The low levels of an electron and 5 charges in a centred flattened tetrahedron

Nucleus 1 (charge 6) is at (0,0,0); nuclei 2,3 (charge 0.25) are at height z = 0.84, 2.88 from the z axis, at azimuths 0° and 180°; nuclei 4,5 (charge 0.25) are at height z = −0.84, 2.88 from the z axis, at azimuths 90° and 270°. They are held fixed. An electron in ℝ³, at distances r₁, …, r₅ from them, has H = −½Δ − 6/r₁ − 0.25/r₂ − 0.25/r₃ − 0.25/r₄ − 0.25/r₅ in atomic units. Which levels lie below −2, and in what order?

Bounds are rounded outwards (lower ones down, upper ones up). Gaps come from the printed bounds.

The point group D₂d makes the sites within {2–5} equivalent. Its 5 symmetry sectors are named here by a function that belongs to each, about the centroid, (s) being the invariant one; (x,y) is 2-fold. The second level of (s) is called 2(s). One s orbital on each of the 5 sites spans 2×(s), (x,y) and (z), and the 15 p orbitals span 2×(s), 4×(x,y), 3×(z), (xy) and (xyz).

Charge 6 alone has shells at −18, −9/2 and −2, and the others add −0.333 at its site. First-order perturbation theory within each shell is uncertified, and its states, described in brackets, needn't resemble the true ones. Matched to each sector's levels by rank, it puts 1(s) (1s) near −18.33, 1(x,y) (2p) near −4.836, 2(s) (2s) near −4.833, 1(z) (2p) near −4.829, 2(z) (mostly 3d) near −2.359, 2(x,y) (mostly 3p) near −2.347, 3(s) (mostly 3s) near −2.346, 1(xy) (3d) near −2.334, 3(x,y) (mostly 3d) near −2.317, 3(z) (mostly 3p) near −2.301 and 4(s) (mostly 3d) near −2.301.

By Birman–Schwinger, the levels below −(2)²/2 are as many as the eigenvalues above 2 of Σ ZᵢPᵢₙ/n, where Zᵢ is site i's charge and Pᵢₙ projects on its shell n of Sturmians (hydrogen orbitals with exponent 2) in the inner product of −½Δ + 2. Past shell N, replacing 1/n by 0 can only lower that count, and by 1/(N+1) only raise it. The larger count is finite once 7/(N+1) < 2, from N = 3 on. Interval arithmetic gives these numbers of levels in each sector, and of states in all:
N | (s) | (x,y) | (z) | (xy) | others | states | time
2 | ≥2 | ≥1 | ≥1 | ≥0 | ≥0 | ≥5 | 20 ms
3 | 4 | 3 | 3 | 1 | 0 | 14 | 50 ms
So exactly 14 states, not counting spin, lie below −2.

Moving the exponent from 2 until a count changes encloses each level E.
level | N=4 (0.3 s) | N=8 (0.8 s) | N=13 (9.0 s) | functions | last gap/(−E)
1(s) | [−19.3, −17.9] | [−18.68, −18.00] | [−18.47, −18.15] | 583 | 2%
2(s) | [−5.14, −4.56] | [−4.95, −4.77] | [−4.888, −4.787] | 583 | 2%
3(s) | [−2.51, −2.16] | [−2.395, −2.318] | [−2.371, −2.336] | 583 | 1%
4(s) | [−2.44, −2.07] | [−2.326, −2.264] | [−2.313, −2.290] | 583 | 1%
1(x,y) | [−5.13, −4.53] | [−4.9, −4.7] | [−4.850, −4.801] | 1022 | 1%
2(x,y) | [−2.50, −2.17] | [−2.390, −2.295] | [−2.362, −2.332] | 1022 | 1%
3(x,y) | [−2.45, −2.09] | [−2.334, −2.267] | [−2.322, −2.305] | 1022 | 0.7%
1(z) | [−5.13, −4.51] | [−4.89, −4.70] | [−4.843, −4.794] | 579 | 1%
2(z) | [−2.49, −2.14] | [−2.376, −2.317] | [−2.3634, −2.3542] | 579 | 0.4%
3(z) | [−2.46, −2.13] | [−2.35, −2.24] | [−2.316, −2.278] | 579 | 2%
1(xy) | [−2.46, −2.13] | [−2.347, −2.289] | [−2.3363, −2.3279] | 446 | 0.4%
Of 43 pairs of levels in different sectors, these columns order 22, 22 and 32. N = 13 proves 1(s) < (2(s), 1(x,y), 1(z), not fully ordered) < (3(s), 2(z), 2(x,y), 1(xy), not fully ordered) < (3(x,y), 3(z), 4(s), not fully ordered).

The counts are also what Lehmann's method needs. If (H−λ)(H+2) is negative on the span of m independent trial functions of a sector, the top m of its counted levels lie above λ. With Ritz's upper bounds, even-tempered s, p, d and f Gaussians of that symmetry give
1(s) in [−18.33394, −18.33330], 2(s) in [−4.83402, −4.83333], 3(s) in [−2.3517, −2.3483] and 4(s) in [−2.3058, −2.3022] (154 functions, 14 s);
1(x,y) in [−4.83605, −4.83565], 2(x,y) in [−2.3527, −2.3501] and 3(x,y) in [−2.3210, −2.3179] (184 functions, 34 s);
1(z) in [−4.82901, −4.82857], 2(z) in [−2.3630, −2.3609] and 3(z) in [−2.3057, −2.3024] (135 functions, 14 s);
1(xy) in [−2.3371, −2.3343] (54 functions, 6.5 s).
Taking the better of each pair of bounds, 1(s) < 1(x,y) < 2(s) < 1(z) < 2(z) < (2(x,y), 3(s), overlapping) < 1(xy) < 3(x,y) < (4(s), 3(z), overlapping).

The first excitation, to 1(x,y), costs between 13.4 and 13.5. Among the pairs of levels in different sectors that the first-order estimate orders, these bounds confirm 41 and reverse none.

With all lengths times 0.5, N = 13 gives 1(s) in [−18.72, −18.59], 1(x,y) in [−5.1828, −5.1731], 2(s) in [−5.185, −5.128], 1(z) in [−5.1319, −5.1219], 2(z) in [−2.6679, −2.6664], 2(x,y) in [−2.5703, −2.5658], 3(s) in [−2.5602, −2.5520], 1(xy) in [−2.5679, −2.5667], 3(x,y) in [−2.5074, −2.4989], 3(z) in [−2.461, −2.449] and 4(s) in [−2.473, −2.440]. So on the way 3(s) crosses 1(xy).